Nine strictly correlated electrons in a Gaussian cloud with an exponential core

In continuous three-dimensional space, nine electrons have a density ρ that is the sum of a part ∝ exp(−2r), holding 3, and a part ∝ exp(−r²/9), holding 6. Pairs at distance d repel with w = 1/d. V is the least mean repulsion of any plan, a joint distribution of the 9 positions with density ρ.

Bounds on V and on integrals are rounded outwards (lower ones down, upper ones up), and percentages come from the printed numbers unless stated otherwise. The tangent's constant term is rounded down.

For a closed-form bound, project each position stereographically to a unit vector X in four dimensions, with r = 2.1 on the equator. Then 1/d = cc′/|X − X′| for c² = 4.2/(4.41 + r²). By its tangent in |X − X′|² near 1.5², 1/|X − X′| is at least 0.7037 + 0.2963 X·X′. The pair sums are squares of Σc and ΣcX less self-terms, and a mean square is at least the squared mean. With ∫ρc ≥ 5.674, ∫ρc² ≤ 3.898 and |∫ρcX| ≥ 0.33, this gives V ≥ ½[0.7037(5.674² − 3.898) + 0.2963(0.33² − 3.898)] ≥ 9.39.

Upper bounds. The mean number N(r) within r is 1, 2, … at r = 0.938, 1.40, 1.85, 2.32, 2.81, 3.33, 3.95, 4.79. Cut ρ into 1800 thin shells of equal weight, deal them into 200 equally likely configurations, optimize each one's angles and rotate it at random. Placing electrons at N(r) = t, 1 + t, 2 + t, … for 0 < t < 1 gives V ≤ 9.7591, the zigzag t, 2 − t, 2 + t, 4 − t, 4 + t, … gives 9.7082, and annealing the deal gives 9.7011 (7 s).

Lower bounds. Suppose w ≥ g = u(r) + u(r′) + Σ_{l≤L} K_l(r, r′) P_l(cos θ) at all radii and mutual angles θ, where each kernel K_l is positive semidefinite. Summed over all pairs and self-pairs, its term is a sum of squared multipole moments, which average at least those of ρ (zero for l > 0). So V ≥ 8∫ρu + ½∬ρρK₀ − ½Σ∫ρK_l(r, r). A semidefinite program finds g in 18 radial splines, and interval arithmetic checks it everywhere, lowering it slightly where needed. Gaps to the best plan are relative to its repulsion:
L | unknowns | V ≥ | gap | time | g at r = r′ = 2.6
0 | 171 | 7.6841 | 21% | 5 s | 0.192
1 | 342 | 9.4759 | 2.3% | 7 s | 0.269 + 0.102 cos θ
2 | 513 | 9.6688 | 0.33% | 10 s | 0.292 + 0.140 cos θ + 0.040 P₂
3 | 684 | 9.6870 | 0.15% | 12 s | 0.302 + 0.156 cos θ + 0.059 P₂ + 0.013 P₃
4 | 855 | no gain | 0.15% | 13 s | 0.302 + 0.157 cos θ + 0.059 P₂ + 0.012 P₃
Terms of g under 0.0005 in size are left out.

So 9.6870 ≤ V ≤ 9.7011. What follows is uncertified. In the best plan, multipole fluctuations account for 10% of the unrounded gap (l = 1), 21% (l = 2) and 10% (l = 3). The rest is any other l, w − g on the plan's pairs, and discretization.

The bound's derivative approximates the Kantorovich potential v = δV/δρ; a trap −v would balance the repulsion. The last three columns are averages over the best plan, for an electron at r and for the count within r:
r | N(r) | ρ | v − v(6.3) | r² × outward force | distance to nearest neighbour | count's variance
0.45 | 0.20 | 0.43 | 2.36 | 0.08 | 1.8 | 0.16
0.73 | 0.61 | 0.26 | 2.23 | 0.28 | 1.7 | 0.24
1.2 | 1.55 | 0.12 | 1.95 | 0.89 | 1.8 | 0.33
1.6 | 2.44 | 0.069 | 1.70 | 1.60 | 1.9 | 0.37
1.9 | 3.10 | 0.048 | 1.51 | 2.16 | 2.1 | 0.38
2.4 | 4.17 | 0.029 | 1.23 | 3.07 | 2.6 | 0.39
2.8 | 4.99 | 0.020 | 1.03 | 3.73 | 2.7 | 0.47
3.2 | 5.76 | 0.014 | 0.848 | 4.31 | 2.9 | 0.48
3.7 | 6.62 | 0.0093 | 0.653 | 4.98 | 3.1 | 0.49
4.3 | 7.47 | 0.0053 | 0.456 | 5.63 | 3.4 | 0.35
5.3 | 8.39 | 0.0018 | 0.196 | 6.38 | 4.3 | 0.42
6.3 | 8.81 | 0.00049 | 0 | 6.84 | 5.1 | 0.15

How closely the rounded series for g follow w at r = r′ = 2.6 (rounded and not yet lowered, they can slightly exceed it):
θ | w | L = 1 | L = 2 | L = 4
15° | 1.473 | 0.368 | 0.463 | 0.516
30° | 0.743 | 0.357 | 0.438 | 0.479
45° | 0.503 | 0.341 | 0.401 | 0.426
60° | 0.385 | 0.320 | 0.357 | 0.368
75° | 0.316 | 0.295 | 0.312 | 0.315
90° | 0.272 | 0.269 | 0.272 | 0.273
105° | 0.242 | 0.243 | 0.240 | 0.242
120° | 0.222 | 0.218 | 0.217 | 0.221
150° | 0.199 | 0.181 | 0.196 | 0.199
180° | 0.192 | 0.167 | 0.192 | 0.192

Each program's dual is a relaxed pair distribution. In any plan 9 + 2⟨Σ_{i<j} P_l(cos θ)⟩ is a mean square, but these distributions need to keep it nonnegative only for l ≤ L:
l | L = 1 | L = 2 | L = 4 | plan
1 | 0.3 | 0.04 | 0.1 | 0.1
2 | −22 | 2.0 | 1.6 | 2.1
3 | 19 | −9 | 2.2 | 3
4 | 28 | 31 | 16 | 25
5 | −2.2 | −3 | 13 | 3.0
6 | −0.9 | 18 | 1.5 | 9

Some of the plan's configurations, as radii and angles from the outermost, with their repulsion before rounding:
5.8 at 0°, 5.3 at 99°, 3.3 at 144°, 2.5 at 72°, 2.4 at 67°, 2.1 at 121°, 1.9 at 116°, 1.5 at 37°, 0.34 at 118°: repulsion 9.65
5.1 at 0°, 4.7 at 93°, 3.3 at 134°, 3.0 at 123°, 3.0 at 74°, 1.8 at 60°, 1.6 at 50°, 1.4 at 132°, 0.53 at 105°: repulsion 9.75
6.1 at 0°, 4.4 at 94°, 3.5 at 83°, 2.9 at 137°, 2.9 at 131°, 1.9 at 52°, 1.8 at 47°, 1.1 at 113°, 0.67 at 103°: repulsion 9.65
5.1 at 0°, 4.3 at 90°, 3.6 at 81°, 3.5 at 160°, 2.6 at 106°, 2.2 at 76°, 1.3 at 23°, 1.2 at 123°, 0.78 at 110°: repulsion 9.74
4.4 at 0°, 4.1 at 87°, 3.8 at 169°, 3.7 at 80°, 2.4 at 91°, 2.4 at 89°, 1.2 at 131°, 1.1 at 18°, 0.89 at 110°: repulsion 9.80